BC₃²²⁺ as a rhombus: a two-sided bound from Temple's inequality, with the next level bounded by Sturmians

An electron moves around these fixed nuclei, with positions (x, y, z) in bohr:
  1: charge 5 at (0.136, 0, 0)
  2: charge 6 at (−0.108, 0, 0)
  3: charge 6 at (0.014, 0.07, 0)
  4: charge 6 at (0.014, −0.07, 0)
E is the ground-state energy. In atomic units, without the constant repulsion between the nuclei, H = −∇²/2 + V, where V is the sum over the nuclei of −(charge)/(distance from the nucleus). Write Δ for ∇².
A variational calculation with many Gaussians gives E ≈ −130.64 (computed). It guides the search, but the proof does not rely on it. The task is to bound E from both sides, without a basis set. Proved bounds are rounded outwards at each step, and the window comes from the printed bounds.

Let E₁ be the next level among states that are even in y and z, as the lowest one is. On these states (H − E)(H − E₁) ≥ 0, as no level lies between. For a trial state with mean ⟨H⟩ < E₁ and variance σ² = ⟨H²⟩ − ⟨H⟩², that gives
  ⟨H⟩ − σ²/(E₁ − ⟨H⟩) ≤ E ≤ ⟨H⟩ (Temple's inequality).
E₁ may be replaced by a proved lower bound that is still above ⟨H⟩, but not by a variational estimate, which is too high. So first bound E₁ from below.

Let T = (k² − ∇²)/2. By the Birman–Schwinger principle, H has as many levels below −k²/2 as −kT⁻¹V has eigenvalues above k. For one nucleus of charge Z, that operator's eigenvalues are Z/n, and its eigenfunctions are the Sturmians of shell n, which are hydrogen-like orbitals that all have the exponent k. Keep the shells n ≤ N on each nucleus, and raise its other eigenvalues to Z/(N + 1). In the inner product ⟨f|T|g⟩, that gives
  −kT⁻¹V ≤ C + F,
where the number C is the sum of Z/(N + 1) over the nuclei, and F is the sum of Z(1/n − 1/(N + 1)) times the projection on each shell that is kept. F has finite rank, so its eigenvalues are those of a small matrix of the Sturmians' overlaps. These are polynomials times exponentials, such as (1 + kR) exp(−kR) for two 1s Sturmians a distance R apart. If C plus F's second largest eigenvalue on these states is at most k, then E₁ ≥ −k²/2. Each step tries one more shell on each group of nuclei, up to N = 3, and keeps the best if it gains enough. Here are the smallest such k, rounded up, as shells are added, where N is listed for the groups of nuclei {1}, {2} and {3, 4}:
  N | size of the matrix | C | k | F's two largest eigenvalues | −k²/2, rounded down
  1, 1, 1 | 3 | 11.500 | 13.9 | 6.187, 2.345 | −97
  2, 1, 1 | 5 | 10.667 | 13.5 | 6.973, 2.807 | −92
  1, 2, 1 | 5 | 10.500 | 13.6 | 7.120, 3.025 | −93
  1, 1, 2 | 6 | 9.500 | 13.1 | 8.291, 3.576 | −86 (kept)
  2, 1, 2 | 8 | 8.667 | 12.7 | 9.135, 4.014 | −81 (kept)
  1, 2, 2 | 8 | 8.500 | 12.7 | 9.312, 4.156 | −81
  1, 1, 3 | 12 | 8.500 | 13 | 9.289, 4.477 | −85
  3, 1, 2 | 12 | 8.250 | 12.7 | 9.527, 4.374 | −81
  2, 2, 2 | 10 | 7.667 | 12.2 | 10.210, 4.522 | −75 (kept)
  2, 1, 3 | 14 | 7.667 | 12.6 | 10.143, 4.908 | −80
One more step, not shown, raises the bound by less than 5% of its distance from the computed E, so it is not kept. At k = 12.2, the condition was verified in interval arithmetic, which proves E₁ ≥ −75.

Terms that are alike share a coefficient, and are written as sums:
  Σ is over all the nuclei
  Σ_A is over nucleus 1
  Σ_B is over nucleus 2
  Σ_C is over nuclei 3 and 4
  Σ_K is over the pairs (1, 3) and (1, 4), 0.14 apart
  Σ_L is over the pairs (2, 3) and (2, 4), 0.14 apart
  Σ_M is over the pair (3, 4), 0.14 apart
  Σ_U is over the triple (2, 3, 4)
Inside a sum, a, b and d are the electron's distances from the first, second and third nucleus. So |∇a| = 1 and Δa = 2/a, and c = ∇a·∇b is the cosine of the angle between the directions to the two nuclei. Also r² = x² + y² + z².

Now take ψ = P, with P a combination of Slater-like functions, so that Hψ = VP − ΔP/2. The variance is the mean square of Hψ/ψ − ⟨H⟩, the deviation of the local energy. The tables of regions show where that is large, but do not steer the search. Each round scans a fixed list of functions, with exponents and constants sized from the variational calculation, skipping any that are nearly combinations of those in use. Of the candidates that do not raise ⟨H⟩ too far, it keeps the one that gives the least σ². The others shown are sampled afterwards, favouring a low σ² or ⟨H⟩ but leaving out near-ties with the one kept. These rounds are only computed, and the last state is then treated rigorously.

Using the computed E, draw an exponent at random near 0.9√(−2E), and round it. Start with equal orbitals on all the nuclei, P = Σ(exp(−15a)).
Then ⟨H⟩ ≈ −126 and σ² ≈ 4600. Temple's correction is about 4600/51 ≈ 90.

Round 1. The variance comes from these regions:
  region | probability | share of σ² | mean deviation there
  within 0.05 of nucleus 1 | 4% | 33% | 120
  within 0.05 of nucleus 2 | 4% | 23% | 90
  within 0.05 of nucleus 3 or 4 | 10% | 32% | 47
  in between | 78% | 12% | −16
  over 0.2 from every nucleus | 4% | under 0.5% | −8
Some of the candidates have these Laplacians:
  f = Σ_K((b² − a²) exp(−20b)), Δf = Σ_K((40a²/b − 120b − 400a² + 80ac + 400b²) exp(−20b)).
  f = exp(−15√(0.05 + r²)), Δf = (225r²/(0.05 + r²) + 15r²/((0.05 + r²)√(0.05 + r²)) − 45/√(0.05 + r²)) exp(−15√(0.05 + r²)).
  f = exp(−20√(0.02 + r²)), Δf = (400r²/(0.02 + r²) + 20r²/((0.02 + r²)√(0.02 + r²)) − 60/√(0.02 + r²)) exp(−20√(0.02 + r²)).
  f = Σ_K((b − a) exp(−15b)), Δf = Σ_K((−2/a + 2/b − 60 + 30a/b − 225a + 225b + 30c) exp(−15b)).
  f = Σ_M((a − b)² exp(−7.5a − 7.5b)), Δf = Σ_M((4(a − b)/a − 15(a − b)²/a − 4(a − b)/b − 15(a − b)²/b + 4(1 − c) + 112.5(1 + c)(a − b)²) exp(−7.5a − 7.5b)).
With the coefficients that minimize σ² for each of the 90 candidates, the results include:
  function | its coefficient | ⟨H⟩ | σ²
  Σ_K((b² − a²) exp(−20b)) | 13 | −124.97 | 4040
  exp(−15√(0.05 + r²)) | 37 | −128.15 | 419
  Σ_U(exp(−5a − 5b − 5d)) | 14 | −128.46 | 361
  exp(−20√(0.02 + r²)) | 30 | −129.96 | 274
  Σ_K((b − a) exp(−15b)) | 2.0 | −124.83 | 3860
  Σ_M((a − b)² exp(−7.5a − 7.5b)) | −46 | −125.75 | 3430
Keep exp(−20√(0.02 + r²)). Rounded, P = Σ(exp(−15a)) + 30 exp(−20√(0.02 + r²)).
Then ⟨H⟩ ≈ −130.0 and σ² ≈ 270. Temple's correction is about 270/55 ≈ 4.9.

Round 2. The variance comes from these regions:
  region | probability | share of σ² | mean deviation there
  within 0.05 of nucleus 1 | 2% | 39% | 26
  within 0.05 of nucleus 2 | 3% | 5% | 1
  within 0.05 of nucleus 3 or 4 | 11% | 7% | −5
  in between | 81% | 45% | 1
  over 0.2 from every nucleus | 3% | 4% | −20
Some of the candidates have these Laplacians:
  f = Σ_L((a + b)² exp(−7.5a − 7.5b)), Δf = Σ_L((4(a + b)/a − 15(a + b)²/a + 4(a + b)/b − 15(a + b)²/b + 4(1 + c) − 60(1 + c)(a + b) + 112.5(1 + c)(a + b)²) exp(−7.5a − 7.5b)).
  f = Σ_A(exp(−15a)/(0.1 + a)), Δf = Σ_A((−30/(a(0.1 + a)) + 225/(0.1 + a) − 2/(a(0.1 + a)²) + 30/(0.1 + a)² + 2/(0.1 + a)³) exp(−15a)).
  f = Σ_M(exp(−12a − 3b) + exp(−3a − 12b)), Δf = Σ_M((−24/a − 6/b + 153 + 72c) exp(−12a − 3b) + (−6/a − 24/b + 153 + 72c) exp(−3a − 12b)).
  f = Σ_M((a + b) exp(−7.5a − 7.5b)), Δf = Σ_M((2/a − 15(a + b)/a + 2/b − 15(a + b)/b − 30(1 + c) + 112.5(1 + c)(a + b)) exp(−7.5a − 7.5b)).
  f = Σ_A(a exp(−15a)), Δf = Σ_A((2/a − 60 + 225a) exp(−15a)).
  f = Σ_M(ab exp(−7.5a − 7.5b)), Δf = Σ_M((2a/b + 2b/a − 15a(2 + c) − 15b(2 + c) + 2c + 112.5ab(1 + c)) exp(−7.5a − 7.5b)).
With the coefficients that minimize σ² for each of the 89 candidates, the results include:
  function | its coefficient | ⟨H⟩ | σ²
  Σ_L((a + b)² exp(−7.5a − 7.5b)) | 6.0 | −130.36 | 189
  Σ_A(exp(−15a)/(0.1 + a)) | −0.033 | −130.08 | 149
  Σ_M(exp(−12a − 3b) + exp(−3a − 12b)) | 0.68 | −129.89 | 205
  Σ_M((a + b) exp(−7.5a − 7.5b)) | 8.3 | −130.48 | 151
  Σ_A(a exp(−15a)) | 6.3 | −130.19 | 118
  Σ_M(ab exp(−7.5a − 7.5b)) | 30 | −130.40 | 232
Keep Σ_A(a exp(−15a)). Rounded, P = Σ(exp(−15a)) + 24 exp(−20√(0.02 + r²)) + 6 Σ_A(a exp(−15a)).
Then ⟨H⟩ ≈ −130.2 and σ² ≈ 120. Temple's correction is about 120/55 ≈ 2.2.

Round 3. The variance comes from these regions:
  region | probability | share of σ² | mean deviation there
  within 0.05 of nucleus 1 | 2% | 8% | 7
  within 0.05 of nucleus 2 | 3% | 24% | 6
  within 0.05 of nucleus 3 or 4 | 10% | 8% | −6
  in between | 81% | 55% | 1
  over 0.2 from every nucleus | 4% | 5% | −6
Some of the candidates have these Laplacians:
  f = Σ_L((a² − b²) exp(−40a)), Δf = Σ_L((−240a + 80b²/a + 1600a² − 1600b² + 160bc) exp(−40a)).
  f = Σ_M(b² exp(−15a) + a² exp(−15b)), Δf = Σ_M((6 − 30b²/a + 225b² − 60bc) exp(−15a) + (6 − 30a²/b + 225a² − 60ac) exp(−15b)).
  f = Σ_K(exp(−3a − 12b)), Δf = Σ_K((−6/a − 24/b + 153 + 72c) exp(−3a − 12b)).
  f = Σ_K(a² exp(−15b)), Δf = Σ_K((6 − 30a²/b + 225a² − 60ac) exp(−15b)).
  f = Σ_B(a exp(−20a)), Δf = Σ_B((2/a − 80 + 400a) exp(−20a)).
With the coefficients that minimize σ² for each of the 88 candidates, the results include:
  function | its coefficient | ⟨H⟩ | σ²
  Σ_M((a − b)² exp(−7.5a − 7.5b)) | 22 | −130.28 | 95.0
  Σ_L((a² − b²) exp(−40a)) | 3.0 | −130.17 | 85.8
  Σ_M(b² exp(−15a) + a² exp(−15b)) | 8.0 | −130.40 | 86.6
  Σ_K(exp(−3a − 12b)) | 0.58 | −130.22 | 82.9
  Σ_K(a² exp(−15b)) | 6.6 | −130.41 | 92.3
  Σ_B(a exp(−20a)) | 3.6 | −130.24 | 87.0
Keep Σ_K(exp(−3a − 12b)). Rounded, P = Σ(exp(−15a)) + 27 exp(−20√(0.02 + r²)) + 6 Σ_A(a exp(−15a)) + 0.6 Σ_K(exp(−3a − 12b)).
Then ⟨H⟩ ≈ −130.2 and σ² ≈ 83. Temple's correction is about 83/55 ≈ 1.5.

Round 4. The variance comes from these regions:
  region | probability | share of σ² | mean deviation there
  within 0.05 of nucleus 1 | 2% | 5% | −1
  within 0.05 of nucleus 2 | 3% | 13% | −9
  within 0.05 of nucleus 3 or 4 | 10% | 8% | 3
  in between | 81% | 67% | within ±0.5
  over 0.2 from every nucleus | 4% | 7% | −7
Some of the candidates have these Laplacians:
  f = x exp(−15√(0.05 + r²))/(0.05 + r²), Δf = (−75x/((0.05 + r²)√(0.05 + r²)) − 10x/(0.05 + r²)² + 225r²x/(0.05 + r²)² + 75r²x/((0.05 + r²)²√(0.05 + r²)) + 8r²x/(0.05 + r²)³) exp(−15√(0.05 + r²)).
  f = Σ_A(exp(−15a)/(0.3 + a)), Δf = Σ_A((−30/(a(0.3 + a)) + 225/(0.3 + a) − 2/(a(0.3 + a)²) + 30/(0.3 + a)² + 2/(0.3 + a)³) exp(−15a)).
  f = Σ_C(exp(−20a)), Δf = Σ_C((400 − 40/a) exp(−20a)).
  f = Σ_L(exp(−7.5a − 7.5b)), Δf = Σ_L((−15/a − 15/b + 112.5(1 + c)) exp(−7.5a − 7.5b)).
With the coefficients that minimize σ² for each of the 87 candidates, the results include:
  function | its coefficient | ⟨H⟩ | σ²
  x exp(−15√(0.05 + r²))/(0.05 + r²) | −2.5 | −130.41 | 71.8
  Σ_A(exp(−15a)/(0.3 + a)) | no gain (meaning under about 1%)
  Σ_C(exp(−20a)) | −0.31 | −130.15 | 69.0
  Σ_L(exp(−7.5a − 7.5b)) | 0.90 | −130.40 | 64.1
  exp(−15√(0.05 + r²)) | 11 | −130.44 | 49.4
Keep exp(−15√(0.05 + r²)). Rounded, P = Σ(exp(−15a)) + 23 exp(−20√(0.02 + r²)) + 4 Σ_A(a exp(−15a)) + 0.7 Σ_K(exp(−3a − 12b)) + 10 exp(−15√(0.05 + r²)).
Then ⟨H⟩ ≈ −130.45 and σ² ≈ 50. Temple's correction is about 50/55 ≈ 0.91.

Round 5. The variance comes from these regions:
  region | probability | share of σ² | mean deviation there
  within 0.05 of nucleus 1 | 2% | 10% | 1
  within 0.05 of nucleus 2 | 3% | 23% | −16
  within 0.05 of nucleus 3 or 4 | 10% | 11% | −2
  in between | 81% | 54% | 1
  over 0.2 from every nucleus | 4% | 2% | 1.2
Some of the candidates have these Laplacians:
  f = Σ_K(exp(−10a − 10b)), Δf = Σ_K((−20/a − 20/b + 200 + 200c) exp(−10a − 10b)).
  f = Σ_L(exp(−12a − 3b)), Δf = Σ_L((−24/a − 6/b + 153 + 72c) exp(−12a − 3b)).
  f = Σ_A(exp(−15a)), Δf = Σ_A((225 − 30/a) exp(−15a)).
  f = Σ_L(exp(−15a)/(0.1 + b)), Δf = Σ_L((−30/(a(0.1 + b)) + 225/(0.1 + b) − 2/(b(0.1 + b)²) + 30c/(0.1 + b)² + 2/(0.1 + b)³) exp(−15a)).
With the coefficients that minimize σ² for each of the 86 candidates, the results include:
  function | its coefficient | ⟨H⟩ | σ²
  Σ_K(exp(−10a − 10b)) | 0.18 | −130.40 | 48.2
  Σ_L(exp(−12a − 3b)) | 0.58 | −130.58 | 31.7
  Σ_A(exp(−15a)) | −0.16 | −130.53 | 46.1
  Σ_M((a + b) exp(−7.5a − 7.5b)) | no gain
  Σ_L(exp(−15a)/(0.1 + b)) | 0.065 | −130.55 | 35.7
  Σ_U(exp(−5a − 5b − 5d)) | 2.4 | −130.55 | 34.0
  Σ_L(exp(−7.5a − 7.5b)) | 1.1 | −130.57 | 27.1
Keep Σ_L(exp(−7.5a − 7.5b)). Rounded, P = Σ(exp(−15a)) + 23 exp(−20√(0.02 + r²)) + 3 Σ_A(a exp(−15a)) + 1.2 Σ_K(exp(−3a − 12b)) + 15 exp(−15√(0.05 + r²)) + Σ_L(exp(−7.5a − 7.5b)).
Then ⟨H⟩ ≈ −130.57 and σ² ≈ 28. Temple's correction is about 28/56 ≈ 0.50.
One more round still finds a gain, but only five rounds were planned, so stop here.

For the last state kept, integration with interval arithmetic on boxes, with separate bounds at the nuclei and far away, gives −130.609 ≤ ⟨H⟩ ≤ −130.533 and σ² ≤ 28.2. Temple's correction is at most 28.2/55.5 ≤ 0.509, which proves −131.118 ≤ E ≤ −130.533, a window of 0.59.